Quantum Max Cut on a graph with 9 vertices and 12 edges

On 9 qubits, hᵢⱼ = (1 − SWAPᵢⱼ)/2 projects on a singlet. Bound the top eigenvalue λ of Σ hᵢⱼ over the 12 edges 1–2, 1–7, 2–3, 3–4, 3–6, 3–7, 4–5, 5–6, 6–7, 6–9, 7–8, 8–9.

Bounds are rounded outwards (lower ones down, upper ones up). Percentages come from the printed bounds, and the share of λ that the matching achieves is rounded down.

Any state's score bounds λ from below. A maximum cut, {1,3,5,8,9} | {2,4,6,7}, misses 6–7, 8–9, and scores 10/2 as a product state. Singlets on the matching 2–3, 4–5, 6–9, 7–8 leave 1/4 on the other edges, and score 4 + 8/4 = 6.

From above, a star of d edges has Σh ≤ (d+1)/2, so the positive parts of 2⟨h⟩ − 1 form a fractional matching. Its dual, yᵢ + yⱼ ≥ 1 with y = 1/2 on every vertex, gives λ ≤ (12 + 4.5)/2 = 8.25.

Squares of Hermitian operators are nonnegative, and expand by h² = h and {hᵢⱼ, hᵢₖ} = (hᵢⱼ + hᵢₖ − hⱼₖ)/2. Images are under the 6 symmetries generated by (1 2)(3 7)(4 8)(5 9) and (1 4 9)(2 5 8)(3 6 7).
  (3 − 2(h₁₂ + h₁₇))² = 9 − 6(h₁₂ + h₁₇) − 2h₂₇, weight 5, 6 images
  (6 − 3(h₁₇ + h₇₈) − 2(h₃₇ + h₆₇))² = 36 − 16.5(h₁₇ + h₇₈) − 12(h₃₇ + h₆₇) − 3(h₁₃ + h₁₆ + h₃₈ + h₆₈) − 4.5h₁₈ − 2h₃₆, weight 2, 3 images
  (3 − 2(h₃₆ + h₃₇ + h₆₇))² = 9 − 6(h₃₆ + h₃₇ + h₆₇), weight 2
The weighted sum is ≥ 0, with constant 6×5×9 + 3×2×36 + 2×9 = 504. Dropping non-edges, each coefficient of −h should reach 63:
  1–2, 4–5, 8–9: 2×5×6 = 60, short by 3 each
  1–7, 2–3, 3–4, 5–6, 6–9, 7–8: 5×6 + 2×16.5 = 63
  3–6, 3–7, 6–7: 2×2 + 2×2×12 + 2×6 = 64
Since h ≤ 1, λ ≤ (504 + 9)/63 < 8.1429.

Diagonalization certifies 7.2185 ≤ λ ≤ 7.2186. Measured from the lower end, the stars are 14% off and these squares 13%. At level k of a hierarchy, a semidefinite program finds the best sum of squares of degree-k polynomials in Paulis or swaps:
  Pauli level 1 (8 moments): λ ≤ 10.4680, 45% off
  swap level 1 (80 moments): λ ≤ 7.5878, 5.1% off
  Pauli level 2 (80 moments): λ ≤ 7.4577, 3.3% off
  swap level 1 plus products of two edges (195 moments, 0.2 s): λ ≤ 7.2300, 0.16% off

Uncertified ⟨h⟩ at swap level 1 (in brackets, one of several top eigenstates, symmetrized), for one edge of each symmetry class: 0.77 (0.73) on 1–2, 0.65 (0.62) on 1–7, 0.45 (0.43) on 3–6. The relaxation puts 12.328 on the 36 pairs within {1…9}, where a total spin ≥ 1/2 allows (9 − 1)(9 + 3)/8 = 12. That constraint alone gives 7.4725, closing 31% of the gap.

Total spin 9/2 scores 0. For each lower total spin S, the top eigenvalue, and its bound from swap level 1 with ⟨hS²⟩ = S(S+1)⟨h⟩ imposed:
  S = 7/2, irrep [8,1], dimension 9 − 1 = 8: x/2 ≈ 2.835, where x³ − 9x² + 21x − 12 = 0; bound 2.856
  S = 5/2, irrep [7,2], dimension 36 − 9 = 27: 4.805; bound 5.072
  S = 3/2, irrep [6,3], dimension 84 − 36 = 48: 6.309; bound 6.620
  S = 1/2, irrep [5,4], dimension 126 − 84 = 42: 7.219; bound 7.447
Only S = 1/2 has a bound reaching λ.

By the printed squares alone, the matching achieves 6/8.1429 ≥ 73.6% of λ. With an integral matching the star formula would read (12 + 4)/2 = 8, which the squares miss but diagonalization confirms.